Conditions for an energy difference from 2-RDM bounds: 6 electrons in 6 orbitals of the benzenium ion with its C4–H10 bond stretched to 2.40 Å

The benzenium ion (C₆H₇⁺, SMILES C1=C[CH+]C=CC1, with its heavy atoms numbered from the left), with its C4–H10 bond stretched from 1.08 to 2.40 Å. Bond lengths in Å: C1–C2, C4–C5 1.37; C2–C3, C3–C4 1.40. We keep 6 electrons in 6 delocalized RHF/6-31G* orbitals, named by their main parts, and freeze the other 36. Filled in the mean field: 1 = π(C1–C2–C3) + π(C3–C4–C5), 2 = σ(C4–H10), 3 = π(C1–C2–C3) − π(C3–C4–C5). Empty: 4 = σ*(C4–H10), 5 = π*(C1–C2) + π*(C4–C5), 6 = π*(C1–C2) − π*(C4–C5).

H = Σ h_pq E_pq + ½ Σ (pq|rs)(E_pq E_rs − δ_qr E_ps), where E_pq = a_p†a_q + b_p†b_q, and a and b annihilate up and down electrons. Our bounds are for this finite model, defined by these rounded integrals, with h_pq = h_qp, (pq|rs) = (qp|rs) = (rs|pq) and all others zero. Repulsion integrals under 5 were replaced by their mean field. All energies are in millihartree.
h11 = −2000, h22 = −1914, h33 = −1850, h44 = −1727, h55 = −1571, h66 = −1459, h13 = 139, h15 = −80, h16 = 111, h24 = −315, h35 = 135, h36 = −14, h56 = 136
(11|11) = 348, (11|22) = 237, (11|33) = 308, (11|44) = 230, (11|55) = 309, (11|66) = 280, (22|22) = 444, (22|33) = 227, (22|44) = 446, (22|55) = 225, (22|66) = 206, (33|33) = 326, (33|44) = 221, (33|55) = 330, (33|66) = 324, (44|44) = 489, (44|55) = 219, (44|66) = 201, (55|55) = 348, (55|66) = 343, (66|66) = 372
(12|12) = 6, (13|13) = 92, (15|15) = 49, (16|16) = 39, (23|23) = 7, (24|24) = 177, (25|25) = 8, (34|34) = 5, (35|35) = 79, (36|36) = 67, (45|45) = 6, (56|56) = 142
(11|16) = −33, (11|24) = 75, (11|35) = −44, (22|13) = −73, (22|15) = 43, (22|16) = −30, (22|24) = 32, (22|35) = −44, (22|36) = 10, (22|56) = −71, (33|24) = 72, (44|13) = −69, (44|15) = 41, (44|16) = −29, (44|24) = −16, (44|35) = −43, (44|36) = 9, (44|56) = −68, (55|13) = 7, (55|24) = 73, (55|36) = 5, (55|56) = 11, (66|13) = −8, (66|16) = 37, (66|24) = 61, (66|35) = 49, (66|36) = −7, (66|56) = −9
(12|14) = 5, (12|23) = −6, (12|25) = 6, (12|34) = −5, (12|45) = 6, (13|15) = −36, (13|24) = −35, (13|36) = 17, (13|56) = 99, (14|23) = −5, (14|25) = 5, (14|45) = 5, (15|24) = 25, (15|36) = 40, (15|56) = −10, (16|24) = −17, (16|35) = 54, (23|25) = −7, (23|26) = 5, (23|34) = 5, (23|45) = −6, (24|35) = −26, (24|36) = 10, (24|56) = −34, (25|26) = −6, (25|34) = −6, (25|45) = 7, (25|46) = −5, (26|45) = −5, (34|45) = −5, (35|56) = 5, (36|56) = 59, (45|46) = −5

Let Δ be the energy of the lowest doublet with 5 electrons less that of the lowest singlet with 6, which is an ionization energy within these orbitals. The difference of two lower bounds only estimates Δ. A rigorous window takes each lower bound against the other state's upper bound, so its width is the sum of the two gaps. Which conditions narrow it? The variational 2-RDM (two-electron reduced density matrix) lower bound, or bootstrap, is a semidefinite program. Its unknowns are the one- and two-body moments (expectation values), and it minimizes ⟨H⟩ under conditions that the true state meets. The moments that it finds, the minimizer, need not be those of any state. They can be taken real, and averaged over spin rotations and the changes of orbitals' signs that leave H unchanged. For an open shell, averaging over rotations makes the program smaller but the bound weaker. We start with the sum rules ⟨N⟩ = 6, ⟨E_pq N⟩ = 6⟨E_pq⟩ and ⟨S²⟩ = 0 for the singlet, or ⟨N⟩ = 5, ⟨E_pq N⟩ = 5⟨E_pq⟩ and ⟨S²⟩ = ¾ for the doublet, and with ⟨O†O⟩ ≥ 0 for every O that removes two electrons (the P condition), adds two (Q) or moves one (G). At each step we try further conditions, going on to larger ones, up to a limit, if none gains much. We shortlist them by their results, and from that list keep for both states the cheapest that narrows the window at least two thirds as much as the best. Where a cost differs between the states we give the larger.

For orbital 1, say, α1 = a1†a1, β1 = b1†b1, α1′ = 1 − α1, n1 = E11, m1 = 2 − n1, q1 = n1 − 1, S1 is its spin, and z1, s1 and d1 project on zero, single and double occupation. Numbers are computed in floating point unless they are called proved. Proved bounds are rounded outwards. Unproved energies and gains can be off by 1 in their last digit, as we round them so that they add up. Working uses the printed numbers, an expectation value given without working uses the unrounded moments, and a 0 may be a small number rounded.

The upper bounds come from trial states. Their main configurations are given as the number of electrons in each orbital, with their weights rounded down.
With 6 electrons, the lowest singlet eigenvector is at −7637.931, with 222000 82.2%, 202200 12.6%, 121011 1.4%, 220020 1.0%, 220002 0.67%, 212100 0.33%.
With 5 electrons, the lowest doublet eigenvector is at −7069.593, with 221000 85.6%, 201200 9.1%, 211100 1.6%, 112100 0.60%, 120011 0.57%, 022010 0.44%.
They put Δ at 568.338.

Step 1. P, Q and G leave gaps of 4.335 and 14.760. So the difference of the two lower bounds has an error of −10.425, and the window on Δ has width 19.095.

We look at the singlet. We show a few of the moments, rounded, in units of 10⁻⁴. We mostly pick ones that differ a lot from the trial state's, or that a test below depends on.
moment | meaning | trial state | minimizer
m1n5 | holes in orbital 1 times electrons in orbital 5 | 337 | 480
m2m3 | holes in σ(C4–H10) times holes in orbital 3 | 191 | 439
m2n6 | holes in σ(C4–H10) times electrons in orbital 6 | 112 | 315
m3n5 | holes in orbital 3 times electrons in orbital 5 | 698 | 799
n4n5 | electrons in σ*(C4–H10) times electrons in orbital 5 | 180 | 401
E63² | a pair from orbital 3 to orbital 6 | −1743 | −2017
E51E42 | electrons from orbital 1 to orbital 5 and from σ(C4–H10) to σ*(C4–H10) | −486 | −843
Against the trial state, the minimizer changes the terms of H that move no electrons by +4.61. Among the others, it saves most on moving two electrons from orbital 1 and σ(C4–H10) to σ*(C4–H10) and orbital 5 (−2.04), then a pair from orbital 3 to orbital 6 (−1.84), then two electrons from orbital 1 and σ(C4–H10) to σ*(C4–H10) and orbital 6 (−1.45).
With K = n4 + n5 + n6 electrons excited, ⟨K(K − 1)⟩/⟨K⟩ would be 1 for double excitations alone. It is 1.13 in the trial state and 1.41 in the minimizer, whose excitations come in larger bunches.

To find the numbered tests, we scan thousands of simple inequalities at the minimizer, and pick a few that it breaks, favouring short ones with a large estimated gain.

(1) X = α1′ + α3′ − α5 takes integer values, so X(X − 1) ≥ 0.
⟨½X(X − 1)⟩ = ⟨α5 + α1′α3′ − α1′α5 − α3′α5⟩ = 279 + 34 − 108 − 215 = −10, which is impossible. The trial state gives 8.4. Mixing in 10/18.4 ≈ 54% of the trial state would repair it, so alone it can close at most that much of the gap.

We look at the doublet. The unit is now 10⁻³.
moment | meaning | trial state | minimizer
q3 | excess electrons in orbital 3 | 6 | 105
s3 | orbital 3 singly occupied | 974 | 880
z1 | orbital 1 empty | 11 | 25
m2n4 | holes in σ(C4–H10) times electrons in σ*(C4–H10) | 401 | 426
E31E42 | electrons from orbital 1 to orbital 3 and from σ(C4–H10) to σ*(C4–H10) | 88 | 185
Against the trial state, the minimizer changes the terms of H that move no electrons by +5.53. Among the others, it saves most on moving two electrons from orbital 1 and σ(C4–H10) to orbital 3 and σ*(C4–H10) (−6.72), then a pair from orbital 3 to orbital 5 (−5.23), then two electrons from orbitals 1 and 3 to orbitals 5 and 6 (−5.20).

(2) The spin of σ(C4–H10) can couple to orbital 1 only while that holds one electron, and S1·S2 is −¾ in a singlet and ¼ in a triplet. So S1·S2 ≥ −¾ s1.
⟨¾ s1 + S1·S2⟩ = ¾(16) + (−18) = −6, which is impossible. The trial state gives 10.6.

(3) X = m2 − n4, or 2 less the electrons in σ(C4–H10) and σ*(C4–H10), takes integer values, so X² ≥ X.
⟨X⟩ = ⟨m2 − n4⟩ = 328 − 218 = 110
⟨X²⟩ = ⟨m2 + n4 + 2 z2 + 2 d4 − 2 m2n4⟩ = 328 + 218 + 2(79) + 2(90) − 2(426) = 32
⟨½X(X − 1)⟩ = ½(32) − ½(110) = −39, which is impossible. The trial state gives 0.6.

Erdahl's T1 condition is ⟨O†O + OO†⟩ ≥ 0 for any sum O of products of three annihilators. The three-body terms cancel. T2 is like T1, but for products of a creator followed by two annihilators. T2′ extends T2 by letting each of its two squares add its own single annihilators, on any of the same orbitals, to O. Braces limit O to some orbitals. Three sets in braces give the orbitals for each of O's three factors. We can ask that a few orbitals have a positive reduced density matrix, with only the electron numbers and spins that the other orbitals can complete. Its higher moments are new unknowns, shared with any other condition on those orbitals.
A condition's cost is its number of Lagrange multipliers: one for an equation or inequality, and r(r + 1)/2 for each spin block with r rows, which makes 2034 for P, Q and G. Its gain is the rise in the bound when we add it and solve again.
To search for good orbitals for a type of condition, we estimate the gains of many choices for one state, solve with up to three of the most promising, and list the best for that state. Other candidates may just take the orbitals of a numbered test. In all we solve with 14 conditions, and list 8.
condition | cost | singlet's gain | doublet's gain | error | width
(1) alone | 1 | 0.027 | 0.598 | −9.854 | 18.470
(3) for every choice of orbitals | 15 | 0.000 | 3.615 | −6.810 | 15.480
density matrix of {2,4} | 15 | 0.000 | 3.672 | −6.753 | 15.423
(2) for every choice of orbitals | 30 | 0.000 | 0.075 | −10.350 | 19.020
T1 on {2,3,4} | 37 | 0.007 | 3.388 | −7.044 | 15.700
T2′ on {5}†{2}{2,4} | 46 | 0.053 | 0.101 | −10.377 | 18.941
density matrix of {1,2,4} | 105 | 0.102 | 3.889 | −6.638 | 15.104
T1 on {2,5}{3,4}{2,3,4,5} | 146 | 0.311 | 4.059 | −6.677 | 14.725
We keep the density matrix of {2,4}, and the gaps become 4.335 and 11.088.

Step 2. The doublet has the larger gap. The unit is now 10⁻⁴.
moment | meaning | trial state | minimizer
s3 | orbital 3 singly occupied | 9737 | 9077
m1n5 | holes in orbital 1 times electrons in orbital 5 | 365 | 668
m2q3 | holes in σ(C4–H10) times excess electrons in orbital 3 | 53 | 412
S2·S3 | spin correlation of σ(C4–H10) and orbital 3 | −96 | 273
E61E53 | electrons from orbital 1 to orbital 6 and from orbital 3 to orbital 5 | −832 | −1415

The negative eigenvalues of the whole T1 matrix, over spin orbitals, add up to −3274 in those units, with most weight on products of the orbitals 234 (26%), 135 (14%), 125 (8%) and 124 (5%). Those of T2 add up to −12944, led by 2†23 (6%), 4†24 (6%), 4†15 (5%) and 5†15 (3%).

(4) This tests the amplitude for moving an electron from σ(C4–H10) to σ*(C4–H10) with the T1 operators u = a2b3a4, v = b2a3a4 and w = a3a4b4, writing (u,v) for ⟨u†v + vu†⟩.
(u,u) = ⟨α2β3α4 + α2′β3′α4′⟩ = ⟨α2′ − α2′β3 − α2′α4 + β3α4⟩ = 1318 − 853 − 1065 + 503 = −97, which is already impossible
(v,v) = ⟨β2α3α4 + β2′α3′α4′⟩ = ⟨β2′ − β2′α3 − β2′α4 + α3α4⟩ = 1318 − 853 − 981 + 527 = 11
(w,w) = ⟨α3α4β4 + α3′α4′β4′⟩ = ⟨1 − α3 − α4 − β4 + α3α4 + α3β4 + α4β4⟩ = 10000 − 5226 − 1073 − 1073 + 527 + 503 + 973 = 4631
(u,v) = ⟨−a2†b3†b2a3⟩ = 182
(u,w) = ⟨−a3†b4†b3a2⟩ = 469
(v,w) = ⟨−b4†b2 + b4†b2α3 + b4†b2α4⟩ = −504 + 7 + (−212) = −709
For O = 3u − 3v − w, (O,O) = 9(−97) + 9(11) + 4631 − 18(182) − 6(469) + 6(−709) = −6487, which is impossible. The trial state gives 1620.

(5) X = β3 + β5 − α1′ takes integer values, so X(X − 1) ≥ 0.
⟨½X(X − 1)⟩ = ⟨α1′ − α1′β3 − α1′β5 + β3β5⟩ = 288 − 174 − 169 + 1 = −54, which is impossible. The trial state gives 34. So alone it can close at most 54/88 ≈ 61% of the gap.

We solve with 18 conditions, and list 10.
condition | cost | singlet's gain | doublet's gain | error | width
(5) alone | 1 | 0.000 | 0.209 | −6.544 | 15.214
(4) with any coefficients | 6 | 0.000 | 0.706 | −6.047 | 14.717
T2′ on {3,5} | 81 | 0.000 | 0.046 | −6.707 | 15.377
density matrix of {2,3,4} | 105 | 0.102 | 1.015 | −5.840 | 14.306
density matrix of {1,3,5} | 105 | 0.233 | 1.014 | −5.972 | 14.176
T2′ on {3,5}†{4}{2,4} | 108 | 0.470 | 0.134 | −7.089 | 14.819
T2′ on {1,2,4}†{2}{3} | 111 | 0.000 | 0.198 | −6.555 | 15.225
T1 on {1,3,5,6} | 220 | 0.770 | 2.889 | −4.634 | 11.764
density matrices of {1,3,5}, {2,3,4} and {3,5,6} | 315 | 0.637 | 1.892 | −5.498 | 12.894
T2′ on {2,4}†{2,4}{3,5} | 336 | 0.471 | 0.521 | −6.703 | 14.431
We keep T1 on {1,3,5,6}, and the gaps become 3.565 and 8.199.

Step 3. The doublet has the larger gap.
moment | meaning | trial state | minimizer
q3 | excess electrons in orbital 3 | 57 | 322
m1n5 | holes in orbital 1 times electrons in orbital 5 | 365 | 547
m1n6 | holes in orbital 1 times electrons in orbital 6 | 142 | 248
S2·S3 | spin correlation of σ(C4–H10) and orbital 3 | −96 | 204
E31E42 | electrons from orbital 1 to orbital 3 and from σ(C4–H10) to σ*(C4–H10) | 884 | 1455

(6) X = α3 + α5 + α6 − α1′ takes integer values, so X(X − 1) ≥ 0.
⟨½X(X − 1)⟩ = ⟨α1′ − α1′α3 − α1′α5 − α1′α6 + α3α5 + α3α6 + α5α6⟩ = 256 − 170 − 135 − 76 + 55 + 21 + 11 = −38, which is impossible. The trial state gives 6.9. So alone it can close at most 38/44.9 ≈ 85% of the gap.

(7) This tests the amplitude for moving an electron from σ(C4–H10) to σ*(C4–H10) with the T1 operators u = a2b3a4, v = a2a3b4 and w = a2b2a3.
(u,u) = ⟨α2β3α4 + α2′β3′α4′⟩ = ⟨α2′ − α2′β3 − α2′α4 + β3α4⟩ = 1238 − 767 − 1077 + 560 = −46, which is already impossible
(v,v) = ⟨α2α3β4 + α2′α3′β4′⟩ = ⟨α2′ − α2′α3 − α2′β4 + α3β4⟩ = 1238 − 631 − 989 + 560 = 178
(w,w) = ⟨α2β2α3 + α2′β2′α3′⟩ = ⟨α3 + α2′β2′ − α2′α3 − β2′α3⟩ = 5161 + 980 − 631 − 767 = 4743
(u,v) = ⟨−a3†b4†b3a4⟩ = −25
(u,w) = ⟨a4†b3†b2a3⟩ = −516
(v,w) = ⟨b4†b2α2′ − b4†b2α3⟩ = −216 − 8 = −224
For O = 9u + 2v + w, (O,O) = 81(−46) + 4(178) + 4743 + 36(−25) + 18(−516) + 4(−224) = −9355, which is impossible. The trial state gives 2112.

Doublet or quartet limits O to that spin.
We solve with 24 conditions, and list 11. From a long list like this one we also drop some at random, but never the best of all for that state.
condition | cost | singlet's gain | doublet's gain | error | width
(6) alone | 1 | 0.000 | 0.589 | −4.045 | 11.175
(7) with any coefficients | 6 | 0.000 | 0.479 | −4.155 | 11.285
T1 on {2,3,4} | 37 | 0.011 | 0.813 | −3.832 | 10.940
T2′ on {2,3} | 81 | 0.000 | 0.001 | −4.633 | 11.763
T1 on {2,4}{2,4}{1,3,5} | 84 | 1.179 | 1.397 | −4.416 | 9.188
density matrix of {2,3,4} | 105 | 0.050 | 0.884 | −3.800 | 10.830
T1 on {3,5}{1,2,4}{2,4,5} | 370 | 0.617 | 1.386 | −3.865 | 9.761
T2′ on {2,3,4} | 606 | 0.011 | 0.380 | −4.265 | 11.373
quartet T2 on {1,3,5,6}†{1,4,5,6}{2,4,5,6} | 820 | 0.151 | 0.564 | −4.221 | 11.049
T1 on {1,2,3,4,5} | 875 | 1.601 | 2.305 | −3.930 | 7.858
T2′ on {2,4}†{3,5}{1,2,4,5} | 925 | 0.689 | 0.718 | −4.605 | 10.357
We keep T1 on {1,2,3,4,5}, and the gaps become 1.964 and 5.894.

Step 4. The doublet has the larger gap.
moment | meaning | trial state | minimizer
q3 | excess electrons in orbital 3 | 57 | 167
m1m2 | holes in orbital 1 times holes in σ(C4–H10) | 167 | 428
S5·S6 | spin correlation of orbital 5 and orbital 6 | −44 | −79
E32E62 | electrons from σ(C4–H10) to orbital 3 and from σ(C4–H10) to orbital 6 | −118 | −561
E61E53 | electrons from orbital 1 to orbital 6 and from orbital 3 to orbital 5 | −832 | −1092

(8) This tests the amplitude for moving two electrons from σ(C4–H10) to orbitals 3 and 6 with the T1 operators u = a2b2a4, v = a3a4b6 and w = b3a4a6.
(u,u) = ⟨α2β2α4 + α2′β2′α4′⟩ = ⟨α4 + α2′β2′ − α2′α4 − β2′α4⟩ = 20
(v,v) = ⟨α3α4β6 + α3′α4′β6′⟩ = ⟨1 − α3 − α4 − β6 + α3α4 + α3β6 + α4β6⟩ = 4379
(w,w) = ⟨β3α4α6 + β3′α4′α6′⟩ = ⟨1 − β3 − α4 − α6 + β3α4 + β3α6 + α4α6⟩ = 4348
(u,v) = ⟨−a3†b6†b2a2⟩ = 281
(u,w) = ⟨a6†b3†b2a2⟩ = −281
(v,w) = ⟨−a3†b6†b3a6⟩ = 0
For O = 18u − v + w, (O,O) = 324(20) + 4379 + 4348 − 36(281) + 36(−281) − 2(0) = −5025, which is impossible. The trial state gives 6515. So alone it can close at most 5025/11540 ≈ 44% of the gap.

(9) W = 2 S5·S6 + S1·S6 vanishes unless orbital 6 has an unpaired electron. If only orbital 5 has one too, W ≥ −3/2, and if only 1 has, W ≥ −¾. If both have, W is ¾ in the quartet and −¾ ± ½√3 in the doublets. So, rounding down, W ≥ −(13/8) s6.
⟨(13/8) s6 + 2 S5·S6 + S1·S6⟩ = (13/8)(107) + 2(−79) + (−40) ≈ −24.1, which is impossible. The trial state gives 32. So alone it can close at most 24.1/56.1 ≈ 43% of the gap.

We solve with 29 conditions, and list 10.
condition | cost | singlet's gain | doublet's gain | error | width
(9) alone | 1 | 0.000 | 0.045 | −3.885 | 7.813
(8) alone | 1 | 0.000 | 0.043 | −3.887 | 7.815
T1 on {4}{2,3}{2,6} | 34 | 0.001 | 0.043 | −3.888 | 7.814
(9) for every choice of orbitals | 120 | 0.000 | 0.045 | −3.885 | 7.813
density matrix of {1,3,5,6} | 860 | 0.557 | 1.692 | −2.795 | 5.609
T1 on {2,3,4,5,6} | 875 | 0.047 | 0.475 | −3.502 | 7.336
density matrices of {1,3,5,6} and {2,3,5,6} | 1720 | 0.638 | 2.152 | −2.416 | 5.068
T2′ on {1,3,5,6}†{1,3,6}{1,5,6} | 2380 | 0.147 | 0.918 | −3.159 | 6.793
all of T1 | 2695 | 1.068 | 1.345 | −3.653 | 5.445
T2′ on {1,3,5,6} | 2928 | 0.241 | 1.188 | −2.983 | 6.429
We keep the density matrix of {1,3,5,6}, and the gaps become 1.407 and 4.202.

Step 5. The doublet has the larger gap.
moment | meaning | trial state | minimizer
m1m2 | holes in orbital 1 times holes in σ(C4–H10) | 167 | 399
m1n4 | holes in orbital 1 times electrons in σ*(C4–H10) | 167 | 377
S4·S5 | spin correlation of σ*(C4–H10) and orbital 5 | −18 | −59
E31E42 | electrons from orbital 1 to orbital 3 and from σ(C4–H10) to σ*(C4–H10) | 884 | 1126
E42E53 | electrons from σ(C4–H10) to σ*(C4–H10) and from orbital 3 to orbital 5 | 416 | 805

We solve with 8 conditions, and list 4.
condition | cost | singlet's gain | doublet's gain | error | width
density matrices of {1,2,3}, {1,2,4}, {1,2,5} and {2,5,6} | 420 | 0.001 | 0.107 | −2.689 | 5.501
T2′ on {1,3,4,5,6}†{2,4}{2,3,4} | 1498 | 0.274 | 0.351 | −2.718 | 4.984
all of T1 | 2695 | 0.661 | 0.989 | −2.467 | 3.959
T2′ on {2,3,4,5} | 2928 | 0.034 | 0.007 | −2.822 | 5.568
We keep all of T1, and the gaps become 0.746 and 3.213.

In one more step we find no promising test that differs much from the earlier ones. We solve with 8 conditions, but the one that we would keep narrows the window by only 9%. We stop without it.

For comparison, P, Q and G would leave 0.910 and 4.679 with all of T1 at a cost of 2695, or 0.136 and 3.322 with all of T2′ at a cost of 30201.

For the member of the multiplet with Sz = S, which S₊ annihilates, instead of the average over rotations, P, Q and G alone would cost 5772 and leave an energy gap of 6.579 for the doublet.

For the conditions that we kept, the Lagrange multipliers write H as a constant plus terms with nonnegative expectation values (a sum-of-squares certificate, too long to print). Rounding them and the trial states, checking in exact arithmetic and rounding the result outwards proves −7638.677 ≤ E(singlet) ≤ −7637.930 and −7072.806 ≤ E(doublet) ≤ −7069.592.
So 565.124 ≤ Δ ≤ 569.085.